Weighted clusters for the spin-1/2 Heisenberg model on a bond-depleted diamond lattice, J = (−0.5, 1, 0.4)

Spins 1/2 sit on an infinite diamond lattice with 1/4 of its bonds removed. Its 3D cell has eight sites (A1 to A8), and A7(0,0,−1) is A7 shifted by (0,0,−1) cells. Each cell's twelve bonds form three symmetry classes:
class 1, J₁ = −0.5: A1–A2, A3–A8, A4–A6, A5–A7 (making dimers)
class 2, J₂ = 1: A1–A5, A2–A7(0,0,−1), A3–A4, A6–A8(0,0,1) (making dimers)
class 3, J₃ = 0.4: A1–A3, A2–A8(0,1,0), A4–A5(−1,−1,0), A6–A7(−1,0,0) (making dimers)
H = Σ J Sᵢ·Sⱼ counts each bond once, with ħ = 1. Bound the ground-state energy per site, e.

Bounds are rounded outwards (lower ones down, upper ones up). Unless stated otherwise, gaps and percentages come from the printed numbers.

Let c₁, c₂, c₃ be the means of ⟨S·S⟩ over each class. Then e = −0.25 c₁ + 0.5 c₂ + 0.2 c₃. Adding angular momenta shows −c₁ ≥ −1/4 on a bond, c₂ ≥ −3/4 on a bond and c₂ + c₃ ≥ −1 on a two-arm star (A1, A3, A5). Multiplying by 0.25, 0.3 and 0.2 and summing gives e ≥ −0.4875.

Any state bounds e from above. These repeat a unit along the given cell vectors, perhaps with commuting or disjoint gates on top, so that interval arithmetic can evaluate them on the infinite lattice.
optimized unit | repeated by | e ≤
eight unentangled spins | (1,0,0) (0,1,0) (0,0,1) | −0.2375 + 10⁻⁶
eight spins with 12 commuting gates exp(−iθSᶻSᶻ), one a bond, in local axes | (1,0,0) (0,1,0) (0,0,1) | −0.375 + 10⁻⁶
two 12-site clusters | (1,0,0) (0,3,0) (0,0,1) | −0.3819
two 12-site clusters joined by one 4-site and one 3-site gate | (1,0,0) (0,3,0) (0,0,1) | −0.3841

For Anderson's cluster bound, spread one cell's total couplings, −2 for c₁, 4 for c₂ and 1.6 for c₃, over the matching terms in a cluster, to make an operator W. Averaged over its symmetry copies, ⟨W⟩ = 8e in the ground state, so e ≥ λ/8 for its lowest eigenvalue λ. The weights can be tuned, and other terms added with weights that cancel over equivalent places, since neither changes that average. These are six of 48 clusters tried with tuned weights, each the best trade-off of bound and simplicity in its size range, except V, picked as a weaker contrast:
I, A1 with its three neighbours and two further sites: A1, A2, A3, A5, A4, A4(1,1,0)
II, A1 with its three neighbours and four further sites: A1, A2, A3, A5, A4, A4(1,1,0), A7(0,0,−1), A7
III, A1 with its three neighbours and seven further sites: A1, A2, A3, A5, A4, A4(1,1,0), A7(0,0,−1), A7, A8, A8(0,1,0), A3(1,1,0)
IV, a class-2 bond with its four neighbours and six further sites: A1, A5, A2, A7, A3, A4(1,1,0), A4, A3(1,1,0), A6(1,0,0), A8(0,1,0), A2(0,0,1), A7(0,0,−1)
V, a class-1 bond with its four neighbours and six further sites: A1, A2, A3, A8(0,1,0), A5, A7(0,0,−1), A4(1,1,0), A6(1,0,−1), A8, A3(0,1,0), A4, A6(0,1,−1)
VI, a class-2 bond with its four neighbours and eight further sites: A1, A5, A2, A7, A3, A4(1,1,0), A4, A3(1,1,0), A6(1,0,0), A8(0,1,0), A2(0,0,1), A7(0,0,−1), A8, A6(1,1,0)

The table has certified lower bounds on e, with the number of free weights in brackets. The gap is from a row's best bound to the best trial state's energy, relative to that energy's magnitude, 0.3841.
cluster | sites | bonds by class | equal weights | tuned weights | added pair terms | added four-site terms | gap | seconds
I | 6 | 1+2+2 | −0.4258 | −0.4115 (2) | −0.4101 (4) | none free | 6.8% | <0.1
II | 8 | 2+3+2 | −0.4343 | −0.4077 (4) | −0.4019 (10) | −0.4019 (28) | 4.6% | 0.2
III | 11 | 3+4+3 | −0.4132 | −0.4012 (7) | −0.3996 (24) | not run | 4.0% | 0.9
IV | 12 | 2+5+4 | −0.4161 | −0.4006 (3) | −0.3995 (8) | not run | 4.0% | 0.5
V | 12 | 3+4+4 | −0.4142 | −0.4054 (3) | −0.4046 (8) | not run | 5.3% | 0.4
VI | 14 | 4+5+4 | −0.4114 | −0.4000 (4) | −0.3990 (12) | not run | 3.9% | 4
On VI, tuned weights close 42% of the gap from −0.4114 and added pair terms 3.7%. The 11 sites of III beat the 12 of V by 0.005.

Number the sites of IV from 1 to 12. Each row's terms share its weight evenly.
for | terms | equal weight | mean in a ground state of that W | tuned weight
c₁ | 1–3, 2–4 | −2 | 0.163 | −2
c₂ | 1–2 | 0.8 | −0.617 | 3
c₂ | 3–12, 4–11 | 1.6 | −0.634 | 0.6
c₂ | 5–7, 6–8 | 1.6 | −0.732 | 0.4
c₃ | 1–5, 2–6 | 0.8 | −0.117 | 1.4
c₃ | 3–10, 4–9 | 0.8 | −0.285 | 0.2
Equal weights let c₂ be −0.732 on 5–7 but −0.617 on the equivalent 1–2. Tuning gives these two terms the weights 0.20 and 3.0, and both means become −0.685 in a mixture of the tuned W's lowest states. For total Sᶻ = 0, 1, 2, 3, 4, W's lowest levels are −3.2050, −3.2003, −3.0578, −2.8276, −2.5021, and no other sector goes below the least of them. With these rounded weights, interval Cholesky factorization proves W ≥ −3.2051, so e ≥ −0.4007. The table's −0.4006 comes from a separate certificate, with the weights tuned to seven decimals.

That optimum still tells apart operators that the lattice makes equivalent. Added terms equalize the sets (a) and (b) in turn, each the best of up to four tried, using three of the five further free weights.
set | added terms | mean just before its turn | weight
(a) | S·S on 1–10, 2–9 | −0.054 | 0.2
(a) | S·S on 3–5, 4–6 | −0.120 | −0.2
(b) | S·S on 1–6, 2–5 | 0.116 | 0.6
(b) | S·S on 1–7, 2–8 | 0.115 | −0.8
(b) | S·S on 9–11, 10–12 | 0.127 | 0.2
The six earlier weights are now −2, 3.3, 0.4, 0.3, 1.4, 0.2. With this rounding, W ≥ −3.1966, so e ≥ −0.3996, a gain of 0.0011. With unrounded weights, the two steps bring 81% and 19% of the gain. The table's −0.3995 comes from a separate certificate, with all eight free weights tuned to seven decimals.

The best lower bound is the table's entry for VI with added pair terms, whose certificate isn't printed. So −0.3990 ≤ e ≤ −0.3841, which is 0.1466 to 0.1615 below the unentangled state's −0.2375. Quantum Monte Carlo on 1536 sites at temperature 1/40 gives an uncertified −0.3939 ± 0.0001, 34% of the way from the lower bound to the upper.
uncertified mean | optimum of cluster VI | best trial state | difference × coefficient in e
c₁ | 0.1050 | 0.0061 | 0.0247
c₂ | −0.6907 | −0.7305 | −0.0199
c₃ | −0.1366 | −0.0866 | 0.0100
The last column adds up to 0.0148, which differs from cluster VI's gap of 0.0149 owing to rounding.

Retuning cluster IV, without added terms, at other values of J₃ gives these bounds, beside its uncertified means:
J₃ | e ≥ | c₁ | c₂ | c₃
−0.2 | −0.3894 | 0.09 | −0.72 | 0.05
0 | −0.3864 | 0.09 | −0.73 | 0.00
0.2 | −0.3898 | 0.10 | −0.72 | −0.07
0.6 | −0.4205 | 0.13 | −0.62 | −0.25
0.8 | −0.4513 | 0.15 | −0.54 | −0.36
1.2 | −0.5435 | 0.14 | −0.36 | −0.54
Used as a trial state at another J₃, the original ground state has energy e + (0.5 c₃)(J₃ − 0.4), which can't be below that row's bound. Since e ≤ −0.3841, J₃ = 0.8 gives c₃ ≥ (−0.4513 + 0.3841)/0.2 ≥ −0.336 and J₃ = 0 gives c₃ ≤ (−0.3864 + 0.3841)/(−0.2) ≤ 0.012.